Cutting octalene into fragments: lower bounds in the Hubbard model

The molecule is C₁₄H₁₂, with the SMILES C1=CC=CC2=C(C=C1)C=CC=CC=C2. Its 14 carbons, numbered in that order, have one π orbital each, and the 15 bonds are 1–2–…–8, 9–10–11–12–13–14, 1–8, 5–14 and 6–9. The Hamiltonian is H = −t Σ hᵢⱼ + U Σ nᵢ↑nᵢ↓, where hᵢⱼ = Σσ (c†ᵢσ cⱼσ + h.c.) hops along a bond. Here t = 1 and U = 6, so energies are in units of t.

We bound E₀, the lowest energy of this finite lattice model with 14 π electrons, using interacting pieces of at most six atoms.

Bounds are rounded outwards (lower ones down, upper ones up, after a tiny safety margin that can shift even round values). Gaps and percentages come from the printed numbers.

From above, the best determinant found, which breaks spin symmetry with |n↑ − n↓| up to 0.89, gives −4.835 and a matrix-product state of bond dimension 200 gives E₀ ≤ −6.184, with a hopping energy of −11.2. For a lower bound, put xᵢ = nᵢ − 1 and qᵢ = xᵢ²/2. Since Σxᵢ = 0, the on-site terms equal 6Σqᵢ. If H is cut into pieces, E₀ is at least the sum of their lowest eigenvalues, each taken over all electron numbers N and spins S (Anderson's bound).

Start with the bonds. Each term is shared equally among those of the 15 pieces that contain it. Like pieces share a row.

piece | how many | N, S | energy ≥
−h₁₂ + 3(q₁ + q₂) | 10 | 2, 0 | −1.0001
−h₄₅ + 3q₄ + 2q₅ | 4 | 2, 0 | −1.1085
−h₅₆ + 2(q₅ + q₆) | 1 | 2, 0 | −1.2361

So E₀ ≥ −10×1.0001 − 4×1.1085 − 1.2361 = −15.6711. The pieces' ground states disagree: ⟨q₅⟩ is 0.117 in {4, 5} but 0.138 in {5, 6} (the symmetry-averaged trial state has 0.073). Moving a little of a term to the piece where it contributes the higher energy raises the sum.

The next table tunes the shares, then adds a free-electron piece that spans the whole graph (its minimum is −Σ|one-electron levels|), and then lets overlapping pieces trade terms Sᵢ·Sⱼ, xᵢxⱼ and longer hops that cancel in the sum.

pieces | how many | atoms in each | equal | tuned | free piece | trades | gap/hopping energy | seconds
bonds | 15 | 2 | −15.68 | −15.62 | −13.57 | −13.57 | 66% | 0.7
stars (an atom and its neighbours) | 14 | 3–4 | −9.37 | −7.90 | −7.90 | −7.87 | 15% | 1.3
connected triples | 18 | 3 | −9.83 | −8.51 | −8.51 | −8.50 | 21% | 1.4
connected sets of four | 24 | 4 | −9.61 | −7.41 | −7.41 | −7.19 | 9.0% | 7.3
bonds with all their neighbours | 15 | 4–6 | −9.02 | −7.27 | −7.27 | −7.07 | 7.9% | 14

For the bonds with all their neighbours, the three steps remove 62%, 0% and 7% of the equal shares' gap.

Here is a whole certificate on the bonds with all their neighbours, with the shares from the column “tuned” rounded. One piece is left with no terms. Copies are images under the symmetries of H. A piece's slack is its mean in the symmetry-averaged trial state less its bound.

piece | copies | N, S | energy ≥ | slack
−0.2h₁₂ − 0.55h₂₃ − 0.35h₃₄ − 0.15q₁ + 2.7q₂ + 3.4q₃ + 0.65q₄ | 4 | 3, 1/2 or 5, 1/2 | −0.554 | 0.086
−0.6h₁₂ − 0.25(h₁₈ + h₂₃) + 3.15(q₁ + q₂) + 0.2(q₃ + q₈) | 2 | 4, 0 | −0.542 | 0.078
−0.2h₁₈ − 0.1h₆₇ − 0.35h₇₈ + 0.3q₁ − 0.05q₆ + 1.6q₇ + 2q₈ | 4 | 3, 1/2 or 5, 1/2 | −0.330 | 0.049
−0.3(h₃₄ + h₅,₁₄) − 0.6h₄₅ − 0.25h₅₆ + 0.4q₃ + 3.3q₄ + 3.1q₅ − 0.05q₆ + 0.45q₁₄ | 4 | 5, 1/2 | −0.683 | 0.118

So E₀ ≥ −4×0.554 − 2×0.542 − 4×0.330 − 4×0.683 = −7.352. The slacks of all copies add up to 1.168, which is this certificate's gap, and 40% of that lies in the piece on {3, 4, 5, 6, 14} and its images. The best entry in the table of all the cuts gives −7.07 ≤ E₀ ≤ −6.184.